Stretching zero-point energy of propargylamine

Consider the 8 bonds of propargylamine (SMILES C#CCN), with the dihedral C–C–N–(lone pair) near 180°, leaving out all other motion: 1 is C–C (1.474 Å, a = 1.89 Å⁻¹); 2 is C–C (1.213 Å, a = 1.88 Å⁻¹); 3 is C–N (1.462 Å, a = 1.89 Å⁻¹); 4 and 5 are C–H (1.104 Å, a = 1.96 Å⁻¹); 6 is C–H (1.074 Å, a = 1.87 Å⁻¹); 7 and 8 are N–H (1.021 Å, a = 2.16 Å⁻¹). With Δrᵢ a bond's extension and aᵢ its Morse parameter, let xᵢ = aᵢΔrᵢ ∈ ℝ, pᵢ = −i∂/∂xᵢ and yᵢ = 1 − exp(−xᵢ). Wilson's kinetic matrix and B3LYP/def2-SVP force constants, rounded and without couplings under 0.4%, give symmetric matrices g and f. In cm⁻¹, H = p·gp + y·fy, with

p·gp = 10p₁² + 9.93p₂² + 9.32p₃² + 69.7(p₄² + p₅²) + 63.4p₆² + 83.7(p₇² + p₈²) − 10p₁p₂ − 4.4p₁p₃ − 3.4(p₁p₄ + p₁p₅) − 9.9p₂p₆ − 3.3(p₃p₄ + p₃p₅ + p₃p₇ + p₃p₈) − 2.9p₄p₅ − 3p₇p₈,
y·fy = 34800y₁² + 122000y₂² + 37000y₃² + 33700(y₄² + y₅²) + 46300y₆² + 37500(y₇² + y₈²) + 1000y₁y₂ + 7000y₁y₃ + 2100(y₁y₄ + y₁y₅) − 1300y₂y₆ + 2000(y₃y₄ + y₃y₅) + 560y₄y₅.

Bound its lowest eigenvalue E. All claims are about this model, not about experiment.

Bounds, including any figure marked "at least", are rounded outwards (lower ones down, upper ones up); within lower bounds, ε and d·η/2 are rounded up, and the bonds' energies down. The percentages below come from the printed numbers.

Uncoupled, each bond would be a Morse oscillator with energy √(gᵢᵢfᵢᵢ) − gᵢᵢ/4, in all 587.415 + 1098.181 + 584.901 + 2·1515.184 + 1697.457 + 2·1750.727 = 10499.776. Since |2gᵢⱼpᵢpⱼ| ≤ ε(gᵢᵢpᵢ² + gⱼⱼpⱼ²) for ε = |gᵢⱼ|/√(gᵢᵢgⱼⱼ), and likewise for f, paying for the cross terms leaves the shares (0.14, 0.3, 0.522, 0.849, 0.849, 0.802, 0.922, 0.922) of the gᵢᵢ and (0.832, 0.983, 0.844, 0.931, 0.931, 0.991, 1, 1) of the fᵢᵢ. So E ≥ 200.98 + 596.96 + 388.55 + 2·1347.77 + 1514.71 + 2·1681.86 = 8760.46, and with one quantum in bond 1 the next level is at least 9160.32.

Completing a square with any vector field F(x) gives p·gp ≥ div F − F·g⁻¹F. Take F = N(y − η) for a matrix N with diagonal d, so that div F = Σdᵢ(1 − yᵢ), and put η = f⁻¹d/2. What remains is a quadratic form, and

E ≥ tr N − d·η/2 whenever f − Nᵀg⁻¹N ⪰ 0.

For N = diag(268.2, 630.3, 398.7, 1448.4, 1448.4, 1530.9, 1715.6, 1715.6) that matrix has the pivots 24100, 57500, 17700, 2900, 2540, 2180, 1480, 0.676, and E ≥ 9156.1 − 84.46. The choice N = √(gf) makes the matrix vanish. Its trace is half the sum of the harmonic frequencies 904.1, 1186.2, 2223.6, 3041.0, 3084.0, 3478.1, 3513.0, 3574.9, which before their rounding is at least 10502.47. It has d = (540.58, 1073.44, 574.61, 1531.35, 1531.35, 1708.39, 1771.38, 1771.38) and η = (0.00576, 0.00447, 0.00602, 0.0222, 0.0222, 0.0185, 0.0236, 0.0236), whose unrounded values give d·η/2 ≤ 97.31.

From above, take the product of exp(−bᵢ(1 − mᵢ)xᵢ + bᵢyᵢ), with b = (58.99, 110.8, 63.01, 21.99, 21.99, 27.02, 21.17, 21.17) and means ⟨y⟩ = m = (0.00646, 0.00458, 0.00613, 0.0222, 0.0222, 0.0186, 0.0236, 0.0236). Its energy is 5201.86 (kinetic) + 5201.78 (variances) + 98.03 (m·fm). Ritz's method multiplies it by polynomials in y. Each distance below is to the best opposite bound, 10405.16 or 10405.50, relative to the anharmonic correction 97.31.

method | bound | distance | time
N diagonal | ≥ 9071.64 | 1370% | 40 ms
N on bonds that meet (30 entries) | ≥ 10380.1 | 26% | 50 ms
N full (64 entries) | ≥ 10405.16 | 0.35% | 40 ms
degree 0 (1 function) | ≤ 10501.7 | 99% | 50 ms
degree 2 (45 functions) | ≤ 10412.2 | 7.2% | 50 ms
degree 4 (495 functions) | ≤ 10405.99 | 0.85% | 70 ms
degree 6 (3003 functions) | ≤ 10405.50 | 0.35% | 200 ms

Temple's inequality cannot start, since 9160.32 is 1250 below the trial energy. So 10405.16 ≤ E ≤ 10405.50 for propargylamine, and the uncoupled value is too high by at least 94.

Forcing some entries of N to zero, and maximizing its trace again, shows what the 5 kinds of pair with the largest |NᵢⱼNⱼᵢ| are worth; the loss is the fall in the lower bound. Couplings are relative to the geometric mean of the diagonal, and the correlation of the y's is the Ritz state's.

pairs | bonds | in g | in f | correlation | loss
(1,2) | C–C, C–C | −0.502 | 0.008 | −0.265 | 410
(2,6) | C–C, C–H | −0.197 | −0.009 | −0.095 | 260
(1,3) | C–C, C–N | −0.228 | 0.098 | −0.174 | 75
(3,7) (3,8) | C–N, N–H | −0.059 | 0 | −0.026 | 72
(7,8) | N–H, N–H | −0.018 | 0 | −0.009 | 31

For other masses, recalculate the full N, and the Ritz value at degree 6 with b and m adapted to the new g. A deuteron on bond 4 makes g₄₄ = 37.6 and 10003.69 ≤ E ≤ 10004.04. A deuteron on bond 6 makes g₆₆ = 34.18 and 9947.31 ≤ E ≤ 9947.69. A deuteron on bond 7 makes g₇₇ = 44.71 and 9937.43 ≤ E ≤ 9937.77. In this model deuterium therefore prefers bond 7 (N–H), by at least 9.5 cm⁻¹.

Gaps and ratios use the printed bounds unless stated. Intermediate decimals and uncertified values are each rounded from full precision. The final lower bound is that of the full N, kept to eight decimals.